Two-sided Dirac bounds for a muon bound to a Gaussian Ge nucleus

In the continuum in three dimensions (ħ = c = 1, unit mass), the radial Dirac equations are G′ + κG/r = (1 + E − V)F and F′ − κF/r = (1 − E + V)G, with V = −0.234 erf(0.59r)/r. This models a fixed nucleus with Z = 32, with rounded parameters and no other forces, and mc² is taken as 105.7 MeV. Bound the lowest level above −1 for κ = −1 (1s1/2), κ = −2 (2p3/2) and κ = 1 (2p1/2). Errors are relative to the binding energy 1 − E.

Bounds are rounded outwards (lower ones down, upper ones up). Errors come from the printed numbers.

Eliminating F shows that Q = ∫[(G′ + κG/r)²/(1 + E − V) + (1 − E + V)G²] dr vanishes on an eigenfunction. Its denominator is positive for E > −1, as V ≤ 0. Completing the square with any guess y(r) for −F/G gives Q ≥ ∫(1 + y²)(L − E)G² dr, where L = V + (1 − y² + y′ − 2κy/r)/(1 + y²). So E ≥ inf L. Since Q falls as E rises, any G with Q < 0 at a trial energy under 1 puts a level below it (Talman's minimax). Averages are taken in G². From a simple start, and with coefficients from convex optimization, each step adds the term that does best and can be rounded and proved in interval arithmetic, with near ties going to the shorter formula. A few of the others, picked by rank, are compared with it, using unrounded and uncertified optima. The tables give L at a few radii, the lower bound's error, and the time to round and prove it. Errors are measured from the middle of a validated node count's interval.

Take κ = −1 (1s1/2). As V ≥ −0.234/r, E ≥ √(1 − 0.234²) ≥ 0.9722 (16%).
1. With y = 0.118, L = V + (0.986076 + 0.236/r)/1.013924 ≥ 0.9722, tightest at r ≈ 4.3.
2. Adding r/√(4 + r²) removes 88% of the error. That gain would be 80% as large with e^(−0.5r) and 18% with 1/(2 + r). The constant drops out. With y = 0.1084r/√(4 + r²), y′ + 2y/r = 0.2168(6 + r²)/(4 + r²)^(3/2) and L ≥ 0.97563, tightest at r ≈ 3.1 and 7.8.
3. Adding r/√(1 + r²) removes 46% of the error. That gain would be 77% as large with r e^(−r) and 1.9% with r/(1 + r). With y = 0.128r/√(4 + r²) − 0.0199r/√(1 + r²), y′ + 2y/r = 0.256(6 + r²)/(4 + r²)^(3/2) − 0.0199(3 + 2r²)/(1 + r²)^(3/2) and L ≥ 0.97585, tightest at r ≈ 2.7 and 9.0.
4. Adding e^(−0.5r) removes 43% of the error. That gain would be 51% as large with 1/(2 + r) and 9.6% with r e^(−0.5r). With y = 0.2r/√(4 + r²) − 0.0912r/√(1 + r²) + 0.0337e^(−0.5r), y′ + 2y/r = 0.4(6 + r²)/(4 + r²)^(3/2) − 0.0912(3 + 2r²)/(1 + r²)^(3/2) + 0.01685(4/r − 1)e^(−0.5r) and L ≥ 0.97596, tightest at r ≈ 2.9 and 12.
A node count gives 0.97610327 < E < 0.97610328.
step | L(1) | L(3.4) | L(6.6) | L(11) | L(20) | error | time
1 | 1.0658 | 0.9725 | 0.9723 | 0.9724 | 0.9725 | 16% | 20 ms
2 | 0.99128 | 0.97567 | 0.97566 | 0.97571 | 0.97601 | 2.0% | 60 ms
3 | 0.98170 | 0.97603 | 0.97593 | 0.97588 | 0.97614 | 1.1% | 0.1 s
4 | 0.97607 | 0.97601 | 0.97599 | 0.97597 | 0.97603 | 0.60% | 0.1 s
G = r e^(−0.2r) has ⟨V⟩ ≈ −0.0434413 and ⟨0.2²/(1.97637 − V)⟩ ≈ 0.0198075, whose sum is below −0.02363, so E ≤ 0.97637 (1.1%). G = r e^(−0.22√(r² + 6.25)) has ⟨V⟩ ≈ −0.043407370 and ⟨(0.22r/√(6.25 + r²))²/(1.9761125 − V)⟩ ≈ 0.019519829, whose sum is below −0.0238875, so E ≤ 0.9761125 (0.039%). The Schrödinger equation gives about 0.976240, rest mass included, which these bounds exclude even without the node count.

Take κ = −2 (2p3/2). As V ≥ −0.234/r, E ≥ √(1 − (0.234/2)²) ≥ 0.9931319 (0.099%).
1. With y = 0.058702, y′ + 4y/r = 0.234808/r and L ≥ 0.9931318, tightest at r = ∞.
A node count gives 0.993138714 < E < 0.993138715.
step | L(5) | L(12) | L(20) | L(31) | L(50) | error | time
1 | 0.9931336 | 0.9931320 | 0.9931319 | 0.9931319 | 0.9931319 | 0.10% | 9 ms
G = r² e^(−0.12r) has ⟨V⟩ ≈ −0.014032508 and ⟨0.12²/(1.9931419 − V)⟩ ≈ 0.007174377, whose sum is below −0.0068581, so E ≤ 0.9931419 (0.046%). G = r^2.01 e^(−0.118r) has ⟨V⟩ ≈ −0.0137306973 and ⟨(0.01/r − 0.118)²/(1.99313892 − V)⟩ ≈ 0.0068696147, whose sum is below −0.00686108, so E ≤ 0.99313892 (0.0030%).

Take κ = 1 (2p1/2).
1. With y = −1.396/r + 0.056, y′ − 2y/r = 4.188/r² − 0.112/r and L ≥ 0.99276, tightest at r ≈ 17.
2. Adding 1/(2 + r) removes 96% of the error. That gain would be 99.8% as large with r/(1 + r). With y = −1.34/r + 0.05909 − 0.1615/(2 + r), y′ − 2y/r = 4.02/r² − 0.11818/r + 0.1615(4 + 3r)/(r(2 + r)²) and L ≥ 0.99304, tightest at r ≈ 15 and ∞.
3. Adding r/(25 + r²) removes 55% of the error. That gain would be 80% as large with e^(−0.5r). With y = −1.39/r + 0.0589 − 0.07/(2 + r) − 0.03205r/(25 + r²), y′ − 2y/r = 4.17/r² − 0.1178/r + 0.07(4 + 3r)/(r(2 + r)²) + 0.03205(25 + 3r²)/(25 + r²)² and L ≥ 0.9930464, tightest at r ≈ 8.6 and 20.
A node count gives 0.993051549 < E < 0.993051550.
step | L(5) | L(12) | L(20) | L(31) | L(50) | error | time
1 | 0.99653 | 0.99292 | 0.99279 | 0.99296 | 0.99318 | 4.2% | 80 ms
2 | 0.993111 | 0.993043 | 0.993042 | 0.993046 | 0.993047 | 0.17% | 0.3 s
3 | 0.9930693 | 0.9930476 | 0.9930465 | 0.9930487 | 0.9930556 | 0.074% | 0.2 s
G = r² e^(−0.12r) has ⟨V⟩ ≈ −0.0140325076 and ⟨(3/r − 0.12)²/(1.99305241 − V)⟩ ≈ 0.0070849120, whose sum is below −0.00694759, so E ≤ 0.99305241 (0.012%). G = r^1.97 e^(−0.118r) has ⟨V⟩ ≈ −0.0140082294 and ⟨(2.97/r − 0.118)²/(1.99305181 − V)⟩ ≈ 0.0070600303, whose sum is below −0.00694819, so E ≤ 0.99305181 (0.0037%).

Without the node counts, the best bounds above put E(−2) − E(−1) between 1.798 and 1.816 MeV, and E(1) − E(−2) between −0.0098 and −0.0084 MeV, which fixes the sign of this spin–orbit splitting.